# Finding the square that refutes an approximate density matrix: one O–H σ bond and one lone pair of propiolic acid with its O5–H7 bond stretched to 1.30 Å

Propiolic acid (C₃H₂O₂, SMILES C#CC(=O)O, with its heavy atoms numbered from the left), with its O5–H7 bond stretched from 0.97 to 1.30 Å. We keep 4 electrons in 3 localized RHF/6-31G* orbitals, and freeze the other 32. Filled in the mean field: 1 = σ(O5–H7), 2 = p(O5). Empty: 3 = σ*(O5–H7).

H = Σ h_pq E_pq + ½ Σ (pq|rs) (E_pq E_rs − δ_qr E_ps), where E_pq = a†_p↑ a_q↑ + a†_p↓ a_q↓. It is defined by these rounded integrals, in millihartree, with h_pq = h_qp and (pq|rs) = (qp|rs) = (rs|pq). Any others are zero.
h11 = −2601, h22 = −2410, h33 = −1763, h13 = −419
(11|11) = 709, (11|22) = 582, (11|33) = 610, (22|22) = 720, (22|33) = 480, (33|33) = 624
(12|12) = 40, (13|13) = 180, (23|23) = 18
(11|13) = 96, (22|13) = 173, (33|13) = −8
(12|23) = 23

Proved bounds are rounded outwards. Means, estimates and other approximate numbers below are rounded one at a time, so a list of them can miss its exact total in the last digit, and one that shows as zero may just be small.

Several common approximations to the lowest energy E of 4 electrons aren't the energy of any state, so they can fall below E. When one does, its one- and two-electron density matrices must give a negative mean to some operator that is really nonnegative. The aim is to find a simple one, a square |A|² = A†A, since the same squares are what a rigorous lower bound would need.

## A trial state

H is small enough to diagonalize numerically, so we use the ground state and its energy to choose a short trial state, allowing up to six configurations and 20 determinants in all. For an upper bound, mix these configurations, where |↑2↓⟩ means a†_1↑ a†_2↑ a†_2↓ a†_3↓ acting on the vacuum, and so on:
φ1 = |220⟩
φ2 = |022⟩
φ3 = |↑2↓⟩ − |↓2↑⟩
The determinant |220⟩ has the energy −2·2601 − 2·2410 + 709 + 720 + 4·582 − 2·40 = −6345. By the Slater–Condon rules, the lower triangle of ⟨φi|H + 6345|φj⟩ is
φ1: 0
φ2: 180, 1227
φ3: 0, −208, 1474
Take ψ = 50 φ1 − 7 φ2 − φ3. Then ⟨ψ|H + 6345|ψ⟩ = −67315 and ⟨ψ|ψ⟩ = 2551, so E ≤ −6345 − 67315/2551 ≤ −6371.3.

## Three approximations

For each excited configuration φk, let v be its matrix element with φ1, d its diagonal element in the matrix above, and s = ⟨φk|φk⟩. Second-order (Epstein–Nesbet) perturbation theory gives it the amplitude −v/d and lowers the energy by v²/d. Treating the excitations as independent solves each 2 × 2 problem with φ1 exactly, which lowers the energy by √((d/2s)² + v²/s) − d/2s. The coupled electron pair approximation CEPA(0) keeps the couplings between the excitations, and solves Σ_l K_kl t_l = −v_k, with K the excited configurations' block of the matrix above. Each excitation then lowers the energy by −v t. We confine all three methods to these configurations, which we picked from the single and double excitations of φ1 in the ground state.

| configuration | v | d | s | second order | independent | CEPA(0) t | −v t |
| --- | --- | --- | --- | --- | --- | --- | --- |
| φ2 | 180 | 1227 | 1 | 26.4 | 25.9 | −0.1503 | 27.1 |
| φ3 | 0 | 1474 | 2 | 0.0 | 0.0 | −0.021 | 0.0 |

The energies are about −6371.4 from second-order perturbation theory, −6370.9 from independent excitations and −6372.1 from CEPA(0). Diagonalizing gives E ≈ −6371.6 (computed, not proved), so one of them is too low. Consider CEPA(0).

## Its density matrices

The linear equations make ⟨u|H − E₁|u⟩ stationary, for u = φ1 + Σ t φ and E₁ the energy of φ1, and its value is then Σ v t. So the method's energy is Σ w ⟨u|H|u⟩ for these unnormalized vectors u and weights w, with the amplitudes rounded:
u1 = φ1 − 0.15 φ2 − 0.021 φ3, with w = 1
u2 = φ1, with w = −0.023382
The last weight makes Σ w ⟨u|u⟩ = 1. With these rounded amplitudes, taking the means of all one- and two-electron operators by the same rule gives the energy −6372.1 and the occupations (1.954, 2.000, 0.046), after rounding. Only φ1 has a negative weight. So a square can be negative only if it is smaller on u1 than on φ1, for their lengths.

## The search

Let P_pp = a_p↓ a_p↑ and P_pq = a_q↓ a_p↑ + a_p↓ a_q↑ remove singlet pairs, let R_pq = (√2 a_q↑ a_p↑, a_q↓ a_p↑ + a_q↑ a_p↓, √2 a_q↓ a_p↓) remove a triplet pair, and let S_pq = ½ a_p† σ a_q, with σ the Pauli matrices. Write P12 for P_pq with p = 1 and q = 2, and so on, and sum a vector's square over its components. Squares of the P and R make up the D condition, those of their adjoints the Q condition, and those of the E and S the G condition. In each of the six types P, R, P†, R†, E and S, start from an operator A that annihilates φ1, and an operator B that takes φ1, or another configuration, to the same place as A takes an excited configuration. The mean of |A + cB|² is least at c = −⟨A†B⟩/⟨B†B⟩, where it is ⟨A†A⟩ − ⟨A†B⟩²/⟨B†B⟩. To find such pairs, compute these means for every A that annihilates φ1 and every B of its type that doesn't, apart from the E_pp and S_pp.

Of the ten pairs with |⟨A†B⟩| > 0.02 and ⟨B†B⟩ > 0.1, the table has the eight with the largest ⟨A†B⟩²/⟨B†B⟩, taking at most two of each type.

| A | B | ⟨A†A⟩ | ⟨A†B⟩ | ⟨B†B⟩ | least mean |
| --- | --- | --- | --- | --- | --- |
| P13 | P11 | 0.0018 | −0.0420 | 0.9766 | 0.0000 |
| P33 | P11 | 0.0225 | −0.1500 | 0.9766 | −0.0005 |
| R23 | R12 | 0.13765 | 0.10710 | 5.86235 | 0.1357 |
| P11† | P33† | 0.0225 | −0.1500 | 0.9766 | −0.0005 |
| P13† | P33† | 0.0018 | 0.0420 | 0.9766 | 0.0000 |
| E12 | E32 | 0.0459 | 0.0357 | 1.9541 | 0.0452 |
| E13 | E31 | 0.04676 | −0.30000 | 1.95500 | 0.0007 |
| S13 | S31 | 0.0338 | 0.2250 | 1.4649 | −0.0008 |

An operator can take part in several excitations, and then it needs a partner for each. So in each type, take up to ten operators from the leading pairs, and try every set of two to four of them that has an A and a B and is connected by means above 0.02 in size. The best set is the one whose matrix of means ⟨X†Y⟩ has the lowest eigenvalue, after a penalty for each extra operator. Of the twelve sets tried, the best in each type has only two operators.

## A negative square

Among the best sets of each type, the most negative eigenvalue is about −0.0008, and comes from moving an electron with a spin matrix. Rounding its eigenvector gives the square
|S13 − 0.15 S31|²
Its matrix elements ⟨u|·|u⟩ in u1 and u2 are about 0.00000 and 0.03375. With their weights these add up to about −0.00079, and exact arithmetic confirms that the sum is negative. In ψ, which is a real state, the same square has the mean 0.00015.

## Result

So it is proved that no state, pure or mixed, has these density matrices: they break the G condition. The lowest eigenvalues of the whole D, Q and G matrices, in these operators, are about −0.0006, −0.0006 and −0.0011. Imposing all three conditions and minimizing gives a lower bound of about −6371.6 (computed, not proved), which rules out the approximate energy too, by 0.5.

# The same method for one O–H σ bond and one lone pair of propiolic acid with its O5–H7 bond stretched to 2.10 Å

Propiolic acid (C₃H₂O₂, SMILES C#CC(=O)O, with its heavy atoms numbered from the left), with its O5–H7 bond stretched from 0.97 to 2.10 Å. We keep 4 electrons in 3 localized RHF/6-31G* orbitals, and freeze the other 32. Filled in the mean field: 1 = σ(O5–H7), 2 = p(O5). Empty: 3 = σ*(O5–H7).

H = Σ h_pq E_pq + ½ Σ (pq|rs) (E_pq E_rs − δ_qr E_ps), where E_pq = a†_p↑ a_q↑ + a†_p↓ a_q↓. It is defined by these rounded integrals, in millihartree, with h_pq = h_qp and (pq|rs) = (qp|rs) = (rs|pq). Any others are zero.
h11 = −2066, h22 = −2290, h33 = −1559, h13 = −490
(11|11) = 537, (11|22) = 525, (11|33) = 462, (22|22) = 721, (22|33) = 389, (33|33) = 528
(12|12) = 27, (13|13) = 185, (23|23) = 13
(11|13) = 108, (22|13) = 200, (33|13) = −38
(12|23) = 18

Several common approximations to the lowest energy E of 4 electrons aren't the energy of any state, so they can fall below E.

## A trial state

H is small enough to diagonalize numerically, so we use the ground state and its energy to choose a short trial state, allowing up to six configurations and 20 determinants in all. For an upper bound, mix these configurations, where |↑2↓⟩ means a†_1↑ a†_2↑ a†_2↓ a†_3↓ acting on the vacuum, and so on:
φ1 = |220⟩
φ2 = |022⟩
φ3 = |↑2↓⟩ − |↓2↑⟩
The determinant |220⟩ has the energy −2·2066 − 2·2290 + 537 + 721 + 4·525 − 2·27 = −5408. By the Slater–Condon rules, the lower triangle of ⟨φi|H + 5408|φj⟩ is
φ1: 0
φ2: 185, 489
φ3: 0, −292, 718
Take ψ = 50 φ1 − 20 φ2 − 7 φ3. Then ⟨ψ|H + 5408|ψ⟩ = −220978 and ⟨ψ|ψ⟩ = 2998, so E ≤ −5408 − 220978/2998 ≤ −5481.7.

## Three approximations

| configuration | v | d | s | second order | independent | CEPA(0) t | −v t |
| --- | --- | --- | --- | --- | --- | --- | --- |
| φ2 | 185 | 489 | 1 | 70.0 | 62.1 | −0.4997 | 92.4 |
| φ3 | 0 | 718 | 2 | 0.0 | 0.0 | −0.203 | 0.0 |

The energies are about −5478.0 from second-order perturbation theory, −5470.1 from independent excitations and −5500.4 from CEPA(0). Diagonalizing gives E ≈ −5481.8 (computed, not proved), so one of them is too low. Consider CEPA(0).

## Its density matrices

The linear equations make ⟨u|H − E₁|u⟩ stationary, for u = φ1 + Σ t φ and E₁ the energy of φ1, and its value is then Σ v t. So the method's energy is Σ w ⟨u|H|u⟩ for these unnormalized vectors u and weights w, with the amplitudes rounded:
u1 = φ1 − 0.5 φ2 − 0.203 φ3, with w = 1
u2 = φ1, with w = −0.332418
With these rounded amplitudes, taking the means of all one- and two-electron operators by the same rule gives the energy −5500.4 and the occupations (1.418, 2.000, 0.582), after rounding. Only φ1 has a negative weight. So a square can be negative only if it is smaller on u1 than on φ1, for their lengths.

## The search

Of the ten pairs with |⟨A†B⟩| > 0.02 and ⟨B†B⟩ > 0.1, the table has the eight with the largest ⟨A†B⟩²/⟨B†B⟩, taking at most two of each type.

| A | B | ⟨A†A⟩ | ⟨A†B⟩ | ⟨B†B⟩ | least mean |
| --- | --- | --- | --- | --- | --- |
| P13 | P11 | 0.1648 | −0.4060 | 0.6676 | −0.0821 |
| P33 | P11 | 0.2500 | −0.5000 | 0.6676 | −0.1245 |
| R23 | R12 | 1.74725 | 0.60900 | 4.25275 | 1.6600 |
| P11† | P33† | 0.2500 | −0.5000 | 0.6676 | −0.1245 |
| P13† | P33† | 0.1648 | 0.4060 | 0.6676 | −0.0821 |
| E12 | E32 | 0.5824 | 0.2030 | 1.4176 | 0.5533 |
| E13 | E31 | 0.66484 | −1.00000 | 1.50000 | −0.0018 |
| S13 | S31 | 0.3750 | 0.7500 | 1.0014 | −0.1867 |

Of the twelve sets tried, here is the best in each type, unless it has only two operators, with the lower triangle of its matrix of means.

For removing a singlet pair:
P33: 0.2500
P13: 0.2030, 0.1648
P11: −0.5000, −0.4060, 0.6676
Before rounding, its lowest eigenvalue is about −0.1151.

For adding a singlet pair:
P11†: 0.2500
P13†: −0.2030, 0.1648
P33†: −0.5000, 0.4060, 0.6676
Before rounding, its lowest eigenvalue is about −0.1151.

## A negative square

Among the best sets of each type, the most negative eigenvalue is about −0.1246, and comes from moving an electron with a spin matrix. Rounding its eigenvector gives the square
|S13 − 0.67 S31|²
Its matrix elements ⟨u|·|u⟩ in u1 and u2 are about 0.04335 and 0.67335. With their weights these add up to about −0.18048, and exact arithmetic confirms that the sum is negative. In ψ, which is a real state, the same square has the mean 0.09119.

## Result

So it is proved that no state, pure or mixed, has these density matrices: they break the G condition. The lowest eigenvalues of the whole D, Q and G matrices, in these operators, are about −0.1151, −0.1151 and −0.2107. Imposing all three conditions and minimizing gives a lower bound of about −5481.8 (computed, not proved), which rules out the approximate energy too, by 18.6.

# The same method for 6 electrons in 4 orbitals of dimethylformamide with its N–C3 bond stretched to 2.30 Å

Dimethylformamide (C₃H₇NO, SMILES CN(C)C=O, with its heavy atoms numbered from the left), with its N–C3 bond stretched from 1.44 to 2.30 Å. Bond lengths in Å: N–C4 1.34; C4–O 1.21. We keep 6 electrons in 4 delocalized RHF/6-31G orbitals, named by their main parts, and freeze the other 34. Filled in the mean field: 1 = sp(O), 2 = π(C4–O) + π(N–C4), 3 = π(C4–O) − π(N–C4). Empty: 4 = π*(N–C4–O).

H = Σ h_pq E_pq + ½ Σ (pq|rs) (E_pq E_rs − δ_qr E_ps), where E_pq = a†_p↑ a_q↑ + a†_p↓ a_q↓. It is defined by these rounded integrals, in millihartree, with h_pq = h_qp and (pq|rs) = (qp|rs) = (rs|pq). Any others are zero.
h11 = −3244, h22 = −2479, h33 = −2280, h44 = −2063, h23 = −374, h24 = −189, h34 = −314
(11|11) = 871, (11|22) = 428, (11|33) = 411, (11|44) = 430, (22|22) = 441, (22|33) = 416, (22|44) = 462, (33|33) = 463, (33|44) = 406, (44|44) = 520
(12|12) = 36, (13|13) = 45, (14|14) = 39, (23|23) = 157, (24|24) = 110, (34|34) = 102
(11|23) = 200, (11|24) = 110, (11|34) = 170, (22|23) = 35, (22|24) = −2, (22|34) = 24, (33|23) = −20, (33|24) = 64, (33|34) = −13, (44|23) = 40, (44|24) = −47, (44|34) = 24
(12|13) = 40, (12|14) = 35, (13|14) = 41, (23|24) = 20, (23|34) = 121, (24|34) = 26

Several common approximations to the lowest energy E of 6 electrons aren't the energy of any state, so they can fall below E.

## A trial state

H is small enough to diagonalize numerically, so we use the ground state and its energy to choose a short trial state, allowing up to six configurations and 20 determinants in all. For an upper bound, mix these configurations, where |2↑↓2⟩ means a†_1↑ a†_1↓ a†_2↑ a†_3↓ a†_4↑ a†_4↓ acting on the vacuum, and so on:
φ1 = |2220⟩
φ2 = |2022⟩
φ3 = |2202⟩
φ4 = |2↑↓2⟩ − |2↓↑2⟩
φ5 = |2↑2↓⟩ − |2↓2↑⟩
φ6 = |0222⟩
The determinant |2220⟩ has the energy −2·3244 − 2·2479 − 2·2280 + 871 + 441 + 463 + 4·428 + 4·411 + 4·416 − 2·36 − 2·45 − 2·157 = −9687. By the Slater–Condon rules, the lower triangle of ⟨φi|H + 9687|φj⟩ is
φ1: 0
φ2: 110, 983
φ3: 102, 157, 857
φ4: −52, 40, 150, 2082
φ5: 2, −88, −242, 40, 1166
φ6: 39, 36, 45, −80, −70, 1865
Take ψ = 100 φ1 − 10 φ2 − 11 φ3 + 3 φ4 − 3 φ5 − 2 φ6. Then ⟨ψ|H + 9687|ψ⟩ = −249903 and ⟨ψ|ψ⟩ = 10261, so E ≤ −9687 − 249903/10261 ≤ −9711.3.

## Three approximations

| configuration | v | d | s | second order | independent | CEPA(0) t | −v t |
| --- | --- | --- | --- | --- | --- | --- | --- |
| φ2 | 110 | 983 | 1 | 12.309 | 12.159 | −0.09731 | 10.704 |
| φ3 | 102 | 857 | 1 | 12.140 | 11.973 | −0.11653 | 11.886 |
| φ4 | −52 | 2082 | 2 | 1.299 | 1.297 | 0.0353 | 1.836 |
| φ5 | 2 | 1166 | 2 | 0.003 | 0.003 | −0.0354 | 0.071 |
| φ6 | 39 | 1865 | 1 | 0.816 | 0.815 | −0.016036 | 0.625 |

The energies are about −9713.6 from second-order perturbation theory, −9713.2 from independent excitations and −9712.1 from CEPA(0). Diagonalizing gives E ≈ −9711.6 (computed, not proved), so all three are too low. Consider CEPA(0).

## Its density matrices

The linear equations make ⟨u|H − E₁|u⟩ stationary, for u = φ1 + Σ t φ and E₁ the energy of φ1, and its value is then Σ v t. So the method's energy is Σ w ⟨u|H|u⟩ for these unnormalized vectors u and weights w, with the amplitudes rounded:
u1 = φ1 − 0.097 φ2 − 0.117 φ3 + 0.035 φ4 − 0.035 φ5 − 0.016 φ6, with w = 1
u2 = φ1, with w = −0.028254
With these rounded amplitudes, taking the means of all one- and two-electron operators by the same rule gives the energy −9712.1 and the occupations (1.999, 1.976, 1.970, 0.054), after rounding. Only φ1 has a negative weight. So a square can be negative only if it is smaller on u1 than on φ1, for their lengths.

## The search

Of the 26 pairs with |⟨A†B⟩| > 0.02 and ⟨B†B⟩ > 0.1, the table has the eight with the largest ⟨A†B⟩²/⟨B†B⟩, taking at most two of each type.

| A | B | ⟨A†A⟩ | ⟨A†B⟩ | ⟨B†B⟩ | least mean |
| --- | --- | --- | --- | --- | --- |
| P44 | P22 | 0.0258 | −0.0970 | 0.9857 | 0.0163 |
| P44 | P33 | 0.0258 | −0.1170 | 0.9839 | 0.0119 |
| P22† | P44† | 0.0094 | −0.0970 | 0.9717 | −0.0003 |
| P33† | P44† | 0.0137 | −0.1170 | 0.9717 | −0.0004 |
| E24 | E42 | 0.0262 | −0.1940 | 1.9484 | 0.0069 |
| E34 | E43 | 0.0298 | −0.2340 | 1.9459 | 0.0017 |
| S24 | S42 | 0.01595 | 0.14550 | 1.45762 | 0.0014 |
| S34 | S43 | 0.0224 | 0.1755 | 1.4595 | 0.0013 |

Of the 68 sets tried, here is the best in each type, unless it has only two operators, with the lower triangle of its matrix of means.

For removing a singlet pair:
P44: 0.0258
P22: −0.0970, 0.9857
P33: −0.1170, 0.0113, 0.9839
P23: −0.0700, −0.0082, −0.0068, 1.9514
Before rounding, its lowest eigenvalue is about 0.0000.

For adding a singlet pair:
P22†: 0.0094
P33†: 0.0113, 0.0137
P44†: −0.0970, −0.1170, 0.9717
Before rounding, its lowest eigenvalue is about −0.0007.

For moving an electron:
E34: 0.0298
E42: −0.0700, 1.9484
E43: −0.2340, 0.0000, 1.9459
Before rounding, its lowest eigenvalue is about −0.0008.

For moving an electron with a spin matrix:
S24: 0.0160
S34: 0.0112, 0.0224
S42: 0.1455, 0.0525, 1.4576
S43: 0.0525, 0.1755, 0.0000, 1.4595
Before rounding, its lowest eigenvalue is about −0.0009.

## A negative square

Among the best sets of each type, the most negative eigenvalue is about −0.0009, and comes from moving an electron with a spin matrix. Rounding its eigenvector gives the square
|0.78 S24 + S34 − 0.11 S42 − 0.15 S43|²
Its matrix elements ⟨u|·|u⟩ in u1 and u2 are about 0.00009 and 0.05190. With their weights these add up to about −0.00138, and exact arithmetic confirms that the sum is negative. In ψ, which is a real state, the same square has the mean 0.00044.

## Result

So it is proved that no state, pure or mixed, has these density matrices: they break the G condition. The lowest eigenvalues of the whole D, Q and G matrices, in these operators, are about −0.0003, −0.0009 and −0.0013. Imposing all three conditions and minimizing gives a lower bound of about −9711.6 (computed, not proved), which rules out the approximate energy too, by 0.5.

# The same method for two N–F σ bonds and two lone pairs of difluoramine

Difluoramine (F₂HN, SMILES FNF, with its heavy atoms numbered from the left). Bond lengths in Å: F1–N, N–F3 1.38. We keep 8 electrons in 6 localized RHF/6-31G orbitals, and freeze the other 18. Filled in the mean field: 1 = σ(F1–N), 2 = σ(N–F3), 3 = p(F1), 4 = p(F3). Empty: 5 = σ*(F1–N), 6 = σ*(N–F3). Only the repulsion integrals that round to at least 30 millihartree in size are kept, and the mean field of the others is included in h.

H = Σ h_pq E_pq + ½ Σ (pq|rs) (E_pq E_rs − δ_qr E_ps), where E_pq = a†_p↑ a_q↑ + a†_p↓ a_q↓. It is defined by these rounded integrals, in millihartree, with h_pq = h_qp and (pq|rs) = (qp|rs) = (rs|pq). Any others are zero.
h11 = −4614, h22 = −4614, h33 = −4029, h44 = −4029, h55 = −3645, h66 = −3645, h12 = −91, h13 = −7, h14 = −62, h15 = −240, h16 = −65, h23 = −62, h24 = −7, h25 = 65, h26 = 240, h34 = −23, h36 = −69, h45 = 69, h56 = 12
(11|11) = 815, (11|22) = 402, (11|33) = 693, (11|44) = 296, (11|55) = 717, (11|66) = 454, (22|22) = 815, (22|33) = 296, (22|44) = 693, (22|55) = 454, (22|66) = 717, (33|33) = 899, (33|44) = 251, (33|55) = 592, (33|66) = 325, (44|44) = 899, (44|55) = 325, (44|66) = 592, (55|55) = 711, (55|66) = 520, (66|66) = 711
(13|13) = 47, (15|15) = 218, (24|24) = 47, (26|26) = 218, (56|56) = 30
(11|15) = 94, (11|25) = −32, (11|26) = 98, (11|45) = −39, (22|15) = −98, (22|16) = 32, (22|26) = −94, (22|36) = 39, (33|15) = 215, (33|26) = 44, (33|36) = −75, (33|45) = −33, (44|15) = −44, (44|26) = −215, (44|36) = 33, (44|45) = 75, (55|26) = 120, (55|45) = −35, (66|15) = −120, (66|36) = 35
(15|26) = −48, (15|36) = −41, (26|45) = −41

Several common approximations to the lowest energy E of 8 electrons aren't the energy of any state, so they can fall below E.

## A trial state

H is small enough to diagonalize numerically, so we use the ground state and its energy to choose a short trial state, allowing up to six configurations and 20 determinants in all. For an upper bound, mix these configurations, where |222↑↓0⟩ means a†_1↑ a†_1↓ a†_2↑ a†_2↓ a†_3↑ a†_3↓ a†_4↑ a†_5↓ acting on the vacuum, and so on:
φ1 = |222200⟩
φ2 = |202202⟩ + |022220⟩
φ3 = |2↑2↑↓↓⟩ − |2↑2↓↑↓⟩ − |2↓2↑↓↑⟩ + |2↓2↓↑↑⟩ − |↑2↑2↓↓⟩ + |↑2↓2↓↑⟩ + |↓2↑2↑↓⟩ − |↓2↓2↑↑⟩
φ4 = |↑↑22↓↓⟩ − |↑↓22↓↑⟩ − |↓↑22↑↓⟩ + |↓↓22↑↑⟩
φ5 = |222↑↓0⟩ − |222↓↑0⟩ − |22↑20↓⟩ + |22↓20↑⟩
The determinant |222200⟩ has the energy −2·4614 − 2·4614 − 2·4029 − 2·4029 + 815 + 815 + 899 + 899 + 4·402 + 4·693 + 4·296 + 4·296 + 4·693 + 4·251 − 2·47 − 2·47 = −20808. By the Slater–Condon rules, the lower triangle of ⟨φi|H + 20808|φj⟩ is
φ1: 0
φ2: 436, 3696
φ3: −328, −328, 15276
φ4: 192, 384, −496, 8764
φ5: 0, 0, 2680, 0, 2740
Take ψ = 200 φ1 − 22 φ2 + 4 φ3 − 3 φ4 − 4 φ5. Then ⟨ψ|H + 20808|ψ⟩ = −2401444 and ⟨ψ|ψ⟩ = 41196, so E ≤ −20808 − 2401444/41196 ≤ −20866.2.

## Three approximations

| configuration | v | d | s | second order | independent | CEPA(0) t | −v t |
| --- | --- | --- | --- | --- | --- | --- | --- |
| φ2 | 436 | 3696 | 2 | 51.43 | 50.08 | −0.11436 | 49.86 |
| φ3 | −328 | 15276 | 8 | 7.04 | 7.02 | 0.02234 | 7.33 |
| φ4 | 192 | 8764 | 4 | 4.21 | 4.20 | −0.0156 | 3.00 |
| φ5 | 0 | 2740 | 4 | 0.00 | 0.00 | −0.022 | 0.00 |

The energies are about −20870.7 from second-order perturbation theory, −20869.3 from independent excitations and −20868.2 from CEPA(0). Diagonalizing gives E ≈ −20868.4 (computed, not proved), so two of them are too low. Consider second-order perturbation theory.

## Its density matrices

For u = φ1 + t φk, and E₁ the energy of φ1, ⟨u|H − E₁|u⟩ is 2tv + t²d, which is −v²/d at t = −v/d. So the method's energy is Σ w ⟨u|H|u⟩ for these unnormalized vectors u and weights w, with the amplitudes rounded:
u1 = φ1 − 0.118 φ2, with w = 1
u2 = φ1 + 0.021 φ3, with w = 1
u3 = φ1 − 0.022 φ4, with w = 1
u4 = φ1, with w = −2.033312
With these rounded amplitudes, taking the means of all one- and two-electron operators by the same rule gives the energy −20870.7 and the occupations (1.968, 1.968, 1.998, 1.998, 0.033, 0.033), after rounding. Only φ1 has a negative weight. So a square can be negative only if it is smaller on the other vectors, taken together, than on φ1, for their lengths.

## The search

Of the 38 pairs with |⟨A†B⟩| > 0.02 and ⟨B†B⟩ > 0.1, the table has the eight with the largest ⟨A†B⟩²/⟨B†B⟩, taking at most two of each type.

| A | B | ⟨A†A⟩ | ⟨A†B⟩ | ⟨B†B⟩ | least mean |
| --- | --- | --- | --- | --- | --- |
| P55 | P11 | 0.013924 | −0.118000 | 0.982376 | −0.0002 |
| P66 | P22 | 0.013924 | −0.118000 | 0.982376 | −0.0002 |
| P11† | P55† | 0.0139 | −0.1180 | 0.9806 | −0.0003 |
| P22† | P66† | 0.0139 | −0.1180 | 0.9806 | −0.0003 |
| E15 | E51 | 0.03525 | −0.23600 | 1.97039 | 0.0070 |
| E26 | E62 | 0.03525 | −0.23600 | 1.97039 | 0.0070 |
| S15 | S51 | 0.0209 | 0.1770 | 1.4722 | −0.0004 |
| S26 | S62 | 0.0209 | 0.1770 | 1.4722 | −0.0004 |

Of the 78 sets tried, here is the best in each type, unless it has only two operators, with the lower triangle of its matrix of means.

For removing a triplet pair:
R56: 0.0082
R12: 0.1320, 5.8136
R13: 0.1260, 0.0000, 5.9027
R24: −0.1260, 0.0000, −0.0026, 5.9027
Before rounding, its lowest eigenvalue is about −0.0002.

For adding a singlet pair:
P12†: 0.0010
P13†: 0.0000, 0.0009
P24†: 0.0000, 0.0009, 0.0009
P56†: 0.0440, 0.0420, 0.0420, 1.9361
Before rounding, its lowest eigenvalue is about −0.0014.

For adding a triplet pair:
R12†: 0.0029
R13†: 0.0000, 0.0026
R24†: 0.0000, −0.0026, 0.0026
R56†: 0.1320, 0.1260, −0.1260, 5.8083
Before rounding, its lowest eigenvalue is about −0.0042.

For moving an electron:
E15: 0.0352
E26: 0.0000, 0.0352
E51: −0.2360, 0.0880, 1.9704
E62: 0.0880, −0.2360, 0.0000, 1.9704
Before rounding, its lowest eigenvalue is about −0.0176.

## A negative square

Among the best sets of each type, the most negative eigenvalue is about −0.0176, and comes from moving an electron. Rounding its eigenvector gives the square
|E15 − E26 + 0.16 E51 − 0.16 E62|²
Its matrix elements ⟨u|·|u⟩ in u1, u2, u3 and u4 are about 0.00848, 0.10973, 0.05402 and 0.10240. With their weights these add up to about −0.03598, and exact arithmetic confirms that the sum is negative. In ψ, which is a real state, the same square has the mean 0.01007.

## Result

So it is proved that no state, pure or mixed, has these density matrices: they break the G condition. The lowest eigenvalues of the whole D, Q and G matrices, in these operators, are about −0.0002, −0.0042 and −0.0276. Imposing all three conditions and minimizing gives a lower bound of about −20869.0 (computed, not proved), which rules out the approximate energy too, by 1.7.